Rydberg blockade on an octagonal prism, at detuning Δ = 0.5

Among 16 atoms, the blockaded pairs are the path 1–2–…–8, the path 9–10–…–16, 1–8, 1–9, 2–10, 3–11, 4–12, 5–13, 6–14, 7–15, 8–16, 9–16. No such pair may be doubly excited. In units of half the Rabi frequency, H = −Σ σˣᵢ − Δk on the allowed configurations, where k counts excited atoms and Δ = 0.5. Bound the lowest energy E₀.

Bounds, including those on Hψ/ψ, ⟨k⟩ and the cliques' levels, are rounded outwards (lower ones down, upper ones up). Widths come from the printed bounds.

Keeping the blockade only inside the cliques {1,2}, {3,4}, {5,13}, {6,14}, {7,15}, {8,16}, {9,10}, {11,12} enlarges the space, which can only lower the energy. Each clique is then a superatom whose drive grows as √size, with lowest level −(0.5 + √(0.25 + 4×2))/2 > −1.687, so E₀ ≥ −8×1.687 = −13.496.

Off-diagonal elements are ≤ 0, so E₀ ≥ min Hψ/ψ for any ψ > 0 (Barta). The N(k) configurations with k excitations leave at most F(k) atoms free to be excited. Take ψ = 0.84ᵏ. Then Hψ/ψ (last column) is lowest for an excited set that leaves the most free:
k | N | such a set | its free atoms | F | −k/0.84 − 0.5k − 0.84F ≥
0 | 1 | {} | {1…16} | 16 | −13.44
1 | 16 | {1} | {3…7,10…16} | 12 | −11.78
2 | 96 | {1,10} | {3…7,12…16} | 10 | −11.79
3 | 272 | {1,3,10} | {5,6,7,12…16} | 8 | −11.8
4 | 384 | {1,3,10,12} | {5,6,7,14,15,16} | 6 | −11.81
5 | 272 | {1,3,5,10,12} | {7,14,15,16} | 4 | −11.82
6 | 96 | {1,3,5,7,10,12} | {14,16} | 2 | −11.83
7 | 16 | {1,3,5,7,10,12,14} | {16} | 1 | −12.68
8 | 2 | {1,3,5,7,10,12,14,16} | {} | 0 | −13.53
So this ψ gives E₀ ≥ −13.53. From above, ψ = 0.8ᵏ weights the rows by N×0.64ᵏ ≈ 1, 10.2, 39.3, 71.3, 64.4, 29.2, 6.60, 0.704, 0.0563. The unrounded weights give ⟨k⟩ ≥ 3.372, so E₀ ≤ −(0.5 + 2/0.8)⟨k⟩ ≤ −10.11.

Now let ψ be any function of k. Barta gives E₀ ≥ −11.84 if every ratio r(k) = ψ(k+1)/ψ(k) has F(k)r(k) ≤ 11.84 − 0.5k − k/r(k−1). Rounding each down:
  r(0) = 11.84/16 → 0.74
  r(1) = (11.84 − 0.5 − 1/0.74)/12 → 0.832
  r(2) = (11.84 − 1 − 2/0.832)/10 → 0.843
  r(3) = (11.84 − 1.5 − 3/0.843)/8 → 0.847
  r(4) = (11.84 − 2 − 4/0.847)/6 → 0.852
  r(5) = (11.84 − 2.5 − 5/0.852)/4 → 0.867
  r(6) = (11.84 − 3 − 6/0.867)/2 → 0.959
  r(7) = (11.84 − 3.5 − 7/0.959)/1 → 1.04
and finally 11.84 − 4 − 8/1.04 ≈ 0.15 ≥ 0. This is a tridiagonal eigenproblem with squared off-diagonals (k+1)F(k) = 16, 24, 30, 32, 30, 24, 14, 8. Rayleigh's upper bound replaces F(k) by its mean (k+1)N(k+1)/N(k), giving 16, 2²×96/16 ≈ 24.0, 3²×272/96 ≈ 25.5, 4²×384/272 ≈ 22.6, 5²×272/384 ≈ 17.7, 6²×96/272 ≈ 12.7, 7²×16/96 ≈ 8.17, 8²×2/16 ≈ 8.00.

Barta's and Rayleigh's bounds, each optimized separately, with parameters counted after symmetry and widths relative to the 6.5228 that driving provably gains below −4:
  ψ(k), from the two tridiagonal eigenvalues (8 parameters): [−11.8351, −10.1822], 25%
  × a factor per free atom (9 parameters): [−10.9087, −10.4104], 7.6%
  × second-neighbour pair factors (11 parameters): [−10.7973, −10.4314], 5.6%
  eigenvector (all 1155 configurations): [−10.5229, −10.5228]

Eigenvectors also give E₀ ≥ −9.5656 at Δ = 0.25 and −11.6784 at 0.75. By concavity in Δ, the ground state's ⟨k⟩ lies between 4(10.5228 − 9.5656) = 3.8288 and 4(11.6784 − 10.5228) = 4.6224.